Eight bosons on Haldane's sphere at 2l = 9 with V₀ and V₂ repulsion

N = 8 bosons share the 10 orbitals of one Landau level on a sphere, a finite shell with l = 9/2. That is the value 2l = (3/2) N − 3 of Jain's ν = 2/3 state. With n_m the number of pairs of angular momentum 2l − m (m even), and Haldane's pseudopotentials V_m as coefficients,
H = n₀ + 0.75 n₂.
Bound the ground-state energy E.

Bounds are rounded outwards (lower ones down, upper ones up), and the certificate's constant down. Gaps come from the printed numbers.

The 5 numbers n_m ≥ 0 sum to 28. Spread evenly over the pair states they give 15.40, the mean energy of all 24,310 states. The occupations 3000000500 of the L_z orbitals give E ≤ 10.49. An unrestricted condensate (60 ms) gives E ≤ 11.77. The best vector in 910 occupation states (30 ms) gives E ≤ 8.45. Gaps to the best upper bound are given as shares of the 6.95 gained below that mean.

Minimizing ⟨H⟩ over mean n_m, under conditions that every state obeys, bounds E from below. The rank-k density multipole has the square G_k = 8 + 2 Σ R_k(m) n_m ≥ 0, where the 6j symbol in R_k(m) = 10(−1)^m{9/2 9/2 9−m; 9/2 9/2 k} makes it a polynomial in x = (9 − m)(10 − m)/49.5 − 1: R₁ = x, R₂ = (99 x² + 2 x − 33)/64.
With G₁ alone, the minimum 5.80 has n₀ = 5.8 and n₄ = 22.2, where R₁ ≈ 0.818, −0.394 and G₁ = 0. Dually, with rounded multipliers, every V_m ≥ 0.3250 + 0.8250 R₁, and Σ R_k n_m ≥ −4, so E ≥ 28·0.3250 − 4·0.8250 ≥ 5.80.
With G₁, …, G₅ alone, the minimum 7.18 has n₀ ≈ 7.19, n₄ ≈ 16.18 and n₆ ≈ 4.63, where R₅ ≈ 0.042, −0.395, 0.451 and G₁ = G₅ = 0. Dually, again with rounded multipliers, every V_m ≥ 0.4026 + 0.7143 R₁ + 0.3070 R₅, so E ≥ 28·0.4026 − 4·1.0213 ≥ 7.18.
Each row gives the bound, and the multipole that its minimum violates most, both from unrounded n_m.
conditions | E ≥ | gap | worst multipole | time
G_k, k ≤ 1 | 5.80 | 38% | G₅ = −9.1 | <1 ms
G_k, k ≤ 2 | 5.80 | 38% | G₅ = −9.1 | <1 ms
G_k, k ≤ 3 | 5.80 | 38% | G₅ = −9.1 | <1 ms
G_k, k ≤ 4 | 5.80 | 38% | G₅ = −9.1 | <1 ms
G_k, k ≤ 5 | 7.18 | 18% | all ≥ 0 | <1 ms

A rounded certificate for the full linear program subtracts
0.357 G₁ + 0.153 G₅
from H, leaving the constant −4.0800 and pair energies ≥ 0.4021. So E ≥ 28·0.4021 − 4.0800 ≥ 7.17. The best trial state's excess of 1.28 over that sits, by unrounded values, in G₅ (64%), n₂ (27%) and G₁ (7%), with the other 2% in smaller terms. The unrounded certificate, which isn't printed, proves the stronger 7.18.

In all, 7.18 ≤ E ≤ 8.45, with the lower bound from the unrounded certificate.

The mean n_m at each optimum, and the structure factor from all the unrounded n_m (uncertified):
m | x | spread evenly | linear program | best trial
0 | 0.82 | 9.67 | 7.19 | 6.31
2 | 0.13 | 7.64 | 0 | 2.85
4 | −0.39 | 5.60 | 16.18 | 13.40
6 | −0.76 | 3.56 | 4.63 | 5.41
8 | −0.96 | 1.53 | 0 | 0.04
G_k/8 for k = 1, …, 9, linear program: 0, 1.22, 3.46, 0.68, 0, 1.29, 2.47, 2.53, 1.51.
Best trial: 0.03, 1.03, 2.91, 0.77, 0.66, 1.38, 2.19, 2.47, 1.55.

With the same H and other fluxes:
2l | E ≥ | E ≤
7 | 10.38 | 11.97
8 | 8.25 | 9.89
9 | 7.18 | 8.45
10 | 5.92 | 7.61
The cusp E(8) + E(10) − 2E(9) lies between −2.73 and 3.14, which leaves its sign open.